¹²B in the p3/2–p1/2 shell model with a Gaussian force, spin 2

¹²B is modelled as three protons and five neutrons outside an inert ⁴He core, in the finite basis of the orbits 0p3/2 and 0p1/2 at ε = 0 and 3 MeV. They interact only through the force v exp(−r₁₂²/b²), for oscillator orbitals of length b, with v = −36, −24, 12 and 60 MeV in triplet-even, singlet-even, triplet-odd and singlet-odd states. Bound E, the lowest of the 9 levels with spin I = 2.

Bounds are rounded outwards (lower ones down, upper ones up). Gaps come from the printed numbers.

Diagonal elements of the interaction V, in MeV:
p3/2–p3/2, J = 0…3: −2.48, −0.43, −0.34, −3.85
p3/2–p1/2, J = 1, 2: −3.51, −3.85 (T = 0) and 0.77, −1.45 (T = 1)
p1/2–p1/2, J = 0, 1: −0.86, −2.22
Between J = 0 pairs in p3/2, p1/2, V ≈ [−2.48, −2.30; −2.30, −0.86].

Average over all determinants of protons (p3/2)³, neutrons (p3/2)⁴ (p1/2)¹. Pair counts times means of the unrounded V, isospin 0 then 1, are 7.5·(−2.8226) + 13.5·(−0.6985) for p3/2–p3/2 and 1.5·(−3.7207) + 5.5·(−0.6201) for p3/2–p1/2. With Σε = 3, this centroid, taken without regard to spin, is −36.59.

H is the sum over 28 pairs of V + (ε₁ + ε₂)/7, whose lowest eigenvalues, with their (J, T), are at least −5.879 (1, 0), −3.852 (0, 1), −3.850 (3, 0) and −3.421 (2, 0). So E ≥ 28·(−5.879) ≥ −164.62. By Yang's bound one pair state holds at most 8·6/(2·12) = 2 pairs, so filling the multiplets gives E ≥ 6·(−5.879) + 6·(−3.852) + 14·(−3.850) + 2·(−3.421) ≥ −119.13.

Minimizing ⟨H⟩ over two-body density matrices that obey necessary conditions gives a lower bound. Coupled to good angular momentum, the matrix has 15 entries, with ⟨I²⟩ = 6 (which fixes the spin only on average) and ⟨T²⟩ ≥ 2. D, Q and G require ⟨O†O⟩ ≥ 0 for O = aa, a†a† and a†a, and T1 and T2 require ⟨O†O + OO†⟩ ≥ 0 for a†a†a† and a†a†a, in blocks labelled by the rank and isospin of O. Where a row's optimum clearly violates a block not yet imposed, one is named. The last row gives up isospin averaging, to fix exactly Z = 3 valence protons.
conditions | blocks, largest size | E ≥ | gap | violated eigenvalue | time
D | 6, 3 | −95.71 | 2191% | G(1, 0): −2.3 | 20 ms
DQ | 12, 3 | −46.93 | 301% | G(1, 0): −0.23 | 20 ms
DG | 14, 4 | −46.75 | 294% | Q(0, 1): −0.19 | 30 ms
DQG | 20, 4 | −43.13 | 153% | T1(1/2, 1/2): −0.10 | 40 ms
+T1 | 27, 5 | −42.96 | 147% | T2(3/2, 1/2): −0.074 | 40 ms
+T2 | 36, 17 | −42.55 | 131% | – | 80 ms
+sharp Z | 40, 33 | −39.41 | 9.3% | – | 0.2 s
From above, diagonalization (15 states, 30 ms) gives −39.17. So −39.41 ≤ E ≤ −39.17 MeV, with the lower bound from the +sharp Z row, whose own certificate isn't printed. Gaps to that upper bound are shares of 2.58 MeV, the trial state's gain below the centroid.

In the trial state, the DQG certificate's squares make up its gap of 3.96 MeV (G 56%, Q 41%, D 3%). Of its 8 G blocks, this matters most. Listed, from unrounded values, are the lowest eigenvalue at the DQ optimum, the MeV lost if the block is dropped, its squares' value in the trial state, and the main transitions in its leading square.
block | eigenvalue | loss | value | transitions
(1, 0) | −0.23 | 3.8 | 2.20 | 61% p1/2→p3/2, 19% p3/2→p3/2, 13% p3/2→p1/2

The orbits' occupations (uncertified), and the number of pairs in the fullest J = 0 isotriplet:
optimum | p3/2 | p1/2 | pairs
DQ | 5.71 | 2.29 | 1.45
DQG | 6.18 | 1.82 | 2.15
+T1 | 5.94 | 2.06 | 1.76
+T2 | 6.01 | 1.99 | 1.92
diagonalization | 6.66 | 1.34 | 2.04

The lowest level of each of these spins, with the same H, has these two lower bounds and upper bound:
I | DQG | +T2, proton number fixed exactly | E ≤
0 | −44.95 | −39.61 | −39.60
1 | −44.42 | −40.27 | −39.95
2 | −43.13 | −39.41 | −39.17
3 | −41.14 | −37.50 | −37.46
4 | −37.84 | −33.86 | −33.85
Above the I = 1 level, I = 0 lies at 0.34 to 0.67, I = 2 lies at 0.54 to 1.10 and I = 3 lies at 2.45 to 2.81 MeV, and I = 4 lies above it too.